A lower bound on the ⁴P° energy of Br³²⁺, starting from three moments of the distance between electrons

In Br³²⁺, N = 3 electrons move around a fixed nucleus of charge Z = 35. In atomic units their nonrelativistic Hamiltonian is H = Σ h_i + Σ 1/r_ij, with h = −½∇² − Z/r and the second sum over the 3 pairs. We bound E, the lowest energy with total spin S = 3/2, orbital angular momentum L = 1 and odd parity, in the continuum and not just in a basis set. H conserves those and the z components of S and L, so we fix them all. States and levels of H always mean those of this sector. Working is shown rounded, but the final bounds have been verified in interval arithmetic from the exact integrals. Bounds on E are rounded outwards, and the windows between them come from the printed numbers. Some other working uses unrounded values, so its last digits may not match, and a number printed as zero may only be small.

Shells and pairs
The levels of h are −Z²/2n², which is −612.5 for the K shell (1s) and −153.125 for the L shell (2s and 2p). Call everything orthogonal to them external, or X. There h ≥ −Z²/18 = −68.06. All the spins are parallel, so the K shell holds at most one electron. The lowest occupation of the shells is KL², with a one-electron energy of −(3/4)Z² = −918.75. Its only ⁴P° term comes from the configuration 1s 2s 2p.

The mean of any function of r₁₂ in a pair state is a combination of the direct and exchange radial integrals F^k and G^k of its k-th Legendre component. For Z = 1 these are:
integral | r₁₂ | 1/r₁₂ | 1/r₁₂²
F⁰(1s,2s) | 1007/162 | 17/81 | 0.09007
G⁰(1s,2s) | −896/19683 | 16/729 | 512/10935
F⁰(1s,2p) | 2549/486 | 59/243 | 0.08833
G¹(1s,2p) | −896/2187 | 112/2187 | 256/3645
F⁰(2s,2p) | 2001/256 | 83/512 | 17/420
G¹(2s,2p) | −837/256 | 45/512 | 3/56

They scale as 1/Z, Z and Z². Here are the pair states at Z = 35, with the mean number of pairs that the ⁴P° term has in each.
pair | number | integrals | ⟨r₁₂⟩ | ⟨1/r₁₂⟩ | ⟨1/r₁₂²⟩
1s2s ³S | 1 | F⁰ − G⁰ | 0.1789 | 6.578 | 52.98
1s2p ³P° | 1 | F⁰ − (1/3)G¹ | 0.1538 | 7.900 | 79.52
2s2p ³P° | 1 | F⁰ − (1/3)G¹ | 0.2545 | 4.648 | 27.71

The upper bound
Summed over the pairs, the repulsion is 6.578 + 7.900 + 4.648 = 19.13, so the hydrogenic state has the energy −899.62. With Z − q in place of Z in its orbitals, it has −(3/4)(Z² − q²) + 0.5465(Z − q). That is least at q = 0.364, and gives E ≤ −899.72. Hydrogenic orbitals with the separate charges 35 for 1s, 34.4 for 2s and 34 for 2p, made orthogonal in order of n, give E ≤ −899.83.

A first lower bound
Bazley's inequality says that 1/r₁₂ ≥ Π(Π r₁₂ Π)⁻¹Π for any projector Π on pair states. For each pair we may choose Π according to where the other electrons are, since that commutes with everything that acts on the pair. Take Π to project on the KL or LL pair states, whichever makes the number of K electrons 1, and Π = 0 if neither does. The resulting Hamiltonian conserves the occupation of the shells. With one K electron, each pair within the K and L shells keeps a repulsion of 1/⟨r₁₂⟩. All other pairs keep nothing.

In KL² the repulsion kept is 5.590 + 6.504 + 3.930 = 16.02, which gives an energy of −902.73. Each other occupation that occurs in the sector has a floor under its energy.
occupation | one-electron energy ≥ | lowest term | repulsion kept | floor
KLX | −833.68 | 1s 2s ³S | 5.59 | −828.09
KX² | −748.61 | – | 0 | −748.61
L²X | −374.31 | – | 0 | −374.31
LX² | −289.24 | – | 0 | −289.24
The only remaining occupation that symmetry doesn't rule out is X³, with a floor of −204.17.
Every floor is higher, so E ≥ −902.73.

Spending the spare energy
The other occupations have energy to spare, and we can trade it for more repulsion in the lowest one. Write V = 1/r₁₂, W = Π(Π r₁₂ Π)⁻¹Π and Q = 1 − Π. Bazley's inequality loses Δ = ΠVΠ − W. For any operator Y, expanding (1 − r₁₂Y)†V(1 − r₁₂Y) ≥ 0 gives V ≥ Y + Y† − Y†r₁₂Y. With Y = (1 − τ)W + τVΠ, that is V ≥ ΠVΠ − (1 − τ)²Δ + τ(QVΠ + ΠVQ). The last term takes the pair out of Π, and we remove it by completing a square with any κ > 0:
V ≥ ΠVΠ − (1 − τ)²Δ − τ²σ²/κ − κQ, where σ² = ΠV²Π − (ΠVΠ)².
The best τ is Δκ/(Δκ + σ²), which recovers τΔ. In return, a pair that is outside Π now attracts with strength κ. We use this only where the other electrons' shells are those of KL² less a pair in Π, with its own κ and τ for KL and LL pairs, and keep Bazley's inequality elsewhere.

For example, 1s2p ³P° has Δ = 7.900 − 1/0.1538 = 1.40 and σ² = 79.52 − 7.900² = 17.1. For small κ a class of pairs recovers about κΔ²/σ². Q can be divided as well. Let a pair with both electrons external pay κ′ in place of κ. If σ′² is the share of σ² that comes from such states, then σ²/κ becomes (σ² − σ′²)/κ + σ′²/κ′. Finding σ′² takes further exact integrals, beyond the three moments. Summed over the pairs:
pairs | Δ | σ² | σ′² | Δ²/σ²
KL | 2.38 | 26.8 | 6.58 | 0.21
LL | 0.719 | 6.10 | 1.95 | 0.085

Each other occupation pays for every pair whose removal leaves the same shells as removing a pair from KL². Its spare energy, the height of its floor above −902.73, has to cover both that payment and the gain in the bound.
occupation | spare energy | payment
KLX | 74.64 | κ_KL + κ_LL
KX² | 154.1 | κ′_LL
L²X | 528.4 | 2κ_KL
LX² | 613.5 | κ′_KL

The occupation with the least to spare for each payment is KLX. A unit of its spare energy buys at first 0.21 from KL pairs or 0.085 from LL pairs, if κ′ = κ. We optimize the prices in several forms, to two digits, and note which occupation has the least left over.
form | κ_KL | κ_LL | κ′_KL | κ′_LL | least left over | gain
all equal | 36 | 36 | 36 | 36 | KLX | 2.40
only KL pairs | 72 | 0 | 72 | 0 | KLX | 2.06
only LL pairs | 0 | 73 | 0 | 73 | KLX | 0.64
κ′ = κ in each class | 51 | 21 | 51 | 21 | KLX | 2.47
all free | 51 | 21 | 610 | 150 | KLX | 2.59

The proof
KL pairs: σ²/κ is 20.2/51 + 6.58/610 = 0.408, so take τ = 0.85 ≈ 2.38/(2.38 + 0.408). The loss is 0.15²·2.38 + 0.85²·0.408 = 0.348.
LL pairs: σ²/κ is 4.15/21 + 1.95/150 = 0.211, so take τ = 0.77 ≈ 0.719/(0.719 + 0.211). The loss is 0.23²·0.719 + 0.77²·0.211 = 0.163.
So KL² keeps a repulsion of 19.13 − 0.51 = 18.62, for an energy of −900.13. After paying, the lowest other floors are −828.09 − 51 − 21 = −900.09 for KLX, −289.24 − 610 = −899.24 for LX² and −748.61 − 150 = −898.61 for KX².

Result
−900.14 ≤ E ≤ −899.83. The window of 0.31 is 1.6% of the hydrogenic state's repulsion, where Bazley's inequality alone left 2.90.